A sum of squares for two coupled anharmonic coordinates

(a) A particle in two dimensions has H = −∇² + V with V = 2x⁴ + 9y⁴ + 4xy² − 2x² − 4xy (ħ²/2m = 1). E₀ is its lowest energy. Enclose E₀ between a sum of squares and a Gaussian.
(b) As in (a), with V = 4x⁴ + 9y⁴ + 4xy² − 2x² − 4xy.
(c) As in (a), with V = 9x⁴ + 9y⁴ + 4xy² − 2x² − 4xy.

Bounds are rounded outwards (lower ones down, upper ones up). Gaps and percentages come from the rounded numbers as printed.

(a) For any real vector field W, H = ΣAᵢ†Aᵢ + U with Aᵢ = ∂ᵢ + Wᵢ and U = V + div W − |W|². So E₀ ≥ min U.

W = (x, y) has div W = 2 and |W|² = x² + y², so
  U = 2x⁴ + 9y⁴ + 4xy² − 3x² − 4xy − y² + 2
    = 2(x² − y²/2 − 1)² + (17/2)(y² + 3x/17 − 5/17)² + 2(xy + y/4 − 3/4)² + (25/34)(x − 17y/25 + 3/5)² + (307/200)(y + 135/307)² − 1487/614
and E₀ ≥ −1487/614 > −2.43.

W = (x − y/2 + 1/2, −x/2 + 2y + 1/4) has div W = 3 and |W|² = 5x²/4 − 3xy + 17y²/4 + 3x/4 + y/2 + 5/16, so
  U = 2x⁴ + 9y⁴ + 4xy² − 13x²/4 − xy − 17y²/4 − 3x/4 − y/2 + 43/16
    = 2(x² − y²/8 − 15/16)² + (287/32)(y² + 48x/287 − 183/574)² + (1/2)(xy + y − 1/2)² + (143/574)(x − 287y/286 + 237/572)² + (285/1144)(y + 79/190)² − 293/1520
and E₀ ≥ −293/1520 > −0.20.

W = (y² + 6x/5 − 3y/5 + 3/10, −3x/5 + 2y + 1/5) has div W = 16/5 and |W|² = y⁴ + 12xy²/5 − 6y³/5 + 9x²/5 − 96xy/25 + 124y²/25 + 12x/25 + 11y/25 + 13/100, so
  U = 2x⁴ + 8y⁴ + 8xy²/5 + 6y³/5 − 19x²/5 − 4xy/25 − 124y²/25 − 12x/25 − 11y/25 + 307/100
    = 2(x² − y²/20 − 1)² + (1599/200)(y² + 140x/1599 + 40y/533 − 556/1599)² + (1/5)(xy + y/2 + 1/10)² + (1109/7995)(x − 2439y/2218 + 136/5545)² + (761/5545)(y − 391/3044)² + 6027/60880
and E₀ ≥ 6027/60880 > 0.09.

Upper bound. Let ψ² be Gaussian with covariance C = [[α, κ], [κ, β]] and mean (x₀, y₀), so that its kinetic energy is tr C⁻¹/4. Here ⟨V⟩ = 2x₀⁴ + 12x₀²α + 6α² + 9y₀⁴ + 54y₀²β + 27β² + 4x₀y₀² + 4x₀β + 8y₀κ − 2x₀² − 2α − 4x₀y₀ − 4κ. With α = 1/3, β = 1/6, κ = 1/15, x₀ = −1/6 and y₀ = −1/12, E₀ ≤ (75/92 + 75/46) + (505/648 + 1873/2304 − 173/1080 − 13/18 − 29/90) < 2.84.

So 0.09 ≤ E₀ ≤ 2.84, a gap of 52% of the zero-point energy (5.28). Numerically (uncertified) E₀ ≈ 2.593. On the same scale the lower bounds −2.43, −0.20 and 0.09 miss it by 95%, 53% and 47%, and the upper by 4.7%.

(b) W = (x, y) has div W = 2 and |W|² = x² + y², so
  U = 4x⁴ + 9y⁴ + 4xy² − 3x² − 4xy − y² + 2
    = 4(x² − y²/2 − 1/2)² + 8(y² + 3x/16 − 1/4)² + 4(xy + y/8 − 3/8)² + (23/32)(x − 16y/23 + 12/23)² + (217/368)(y + 165/217)² − 130/217
and E₀ ≥ −130/217 > −0.60.

W = (4x/3 − 2y/3 + 1/3, 2y − 2x/3) has div W = 10/3 and |W|² = 20x²/9 − 40xy/9 + 40y²/9 + 8x/9 − 4y/9 + 1/9, so
  U = 4x⁴ + 9y⁴ + 4xy² − 38x²/9 + 4xy/9 − 40y²/9 − 8x/9 + 4y/9 + 29/9
    = 4(x² − y²/16 − y/16 − 85/144)² + (575/64)(y² + 112x/575 − y/575 − 503/1725)² + (1/2)(xy + x/2 + y/2 + 7/36)² + (157/4600)(x + 14y/157 + 1427/2826)² + (451/1256)(y + 1/18)² + 895/864
and E₀ ≥ 895/864 > 1.03.

W = (7y²/6 + 3x/2 − y/2, −x/2 + 2y + 1/6) has div W = 7/2 and |W|² = 49y⁴/36 + 7xy²/2 − 7y³/6 + 5x²/2 − 7xy/2 + 17y²/4 − x/6 + 2y/3 + 1/36, so
  U = 4x⁴ + 275y⁴/36 + xy²/2 + 7y³/6 − 9x²/2 − xy/2 − 17y²/4 + x/6 − 2y/3 + 125/36
    = 4(x² − y²/24 + y/24 − 29/48)² + (1099/144)(y² + 12x/1099 + 85y/1099 − 689/2198)² + (1/3)(xy − x/2 + y/2 − 1/4)² + (1095/4396)(x − 1184y/3285 + 298/1095)² + (3253/19710)(y + 729/6506)² + 7943/6506
and E₀ ≥ 7943/6506 > 1.22.

Upper bound. Here ⟨V⟩ = 4x₀⁴ + 24x₀²α + 12α² + 9y₀⁴ + 54y₀²β + 27β² + 4x₀y₀² + 4x₀β + 8y₀κ − 2x₀² − 2α − 4x₀y₀ − 4κ. With α = 1/4, β = 1/6, κ = 1/30, x₀ = −1/12 and y₀ = −1/30, E₀ ≤ (75/73 + 225/146) + (4105/5184 + 68401/90000 − 7/108 − 37/72 − 13/90) < 3.40.

So 1.22 ≤ E₀ ≤ 3.40, a gap of 45% of the zero-point energy (4.84). Numerically (uncertified) E₀ ≈ 3.245. On the same scale the lower bounds −0.60, 1.03 and 1.22 miss it by 79%, 46% and 42%, and the upper by 3.2%.

(c) W = (x, y) has div W = 2 and |W|² = x² + y², so
  U = 9x⁴ + 9y⁴ + 4xy² − 3x² − 4xy − y² + 2
    = 9(x² − 2y²/9 − 5/18)² + (77/9)(y² + 9x/77 − 37/154)² + 4(xy + y/4 − 1/8)² + (145/77)(x − 231y/290 + 37/290)² + (161/290)(y + 367/644)² + 2773/5152
and E₀ ≥ 2773/5152 > 0.53.

W = (7x/4 − y/2 + 1/4, −x/2 + 2y + 1/16) has div W = 15/4 and |W|² = 53x²/16 − 15xy/4 + 17y²/4 + 13x/16 + 17/256, so
  U = 9x⁴ + 9y⁴ + 4xy² − 85x²/16 − xy/4 − 17y²/4 − 13x/16 + 943/256
    = 9(x² − y²/18 − 31/96)² + (323/36)(y² + 54x/323 − 1461/5168)² + (xy + y/2 − 1/8)² + (161/646)(x + 1/14)² + (1/4)(y + 1/4)² + 447/224
and E₀ ≥ 447/224 > 1.99.

W = (y² + 2x − y/2, 2y − x/2) has div W = 4 and |W|² = y⁴ + 4xy² − y³ + 17x²/4 − 4xy + 17y²/4, so
  U = 9x⁴ + 8y⁴ + y³ − 25x²/4 − 17y²/4 + 4
    = 9(x² − 25/72)² + 8(y² + y/16 − 19/64)² + (15/32)(y + 19/60)² + 6229/2880
and E₀ ≥ 6229/2880 > 2.16.

Upper bound. Here ⟨V⟩ = 9x₀⁴ + 54x₀²α + 27α² + 9y₀⁴ + 54y₀²β + 27β² + 4x₀y₀² + 4x₀β + 8y₀κ − 2x₀² − 2α − 4x₀y₀ − 4κ. With α = 1/6, β = 1/6, κ = 0, x₀ = 0 and y₀ = 0, E₀ ≤ (3/2 + 3/2) + (3/4 + 3/4 − 1/3) = 25/6 < 4.17.

So 2.16 ≤ E₀ ≤ 4.17, a gap of 41% of the zero-point energy (4.85). Numerically (uncertified) E₀ ≈ 3.966. On the same scale the lower bounds 0.53, 1.99 and 2.16 miss it by 71%, 41% and 37%, and the upper by 4.2%.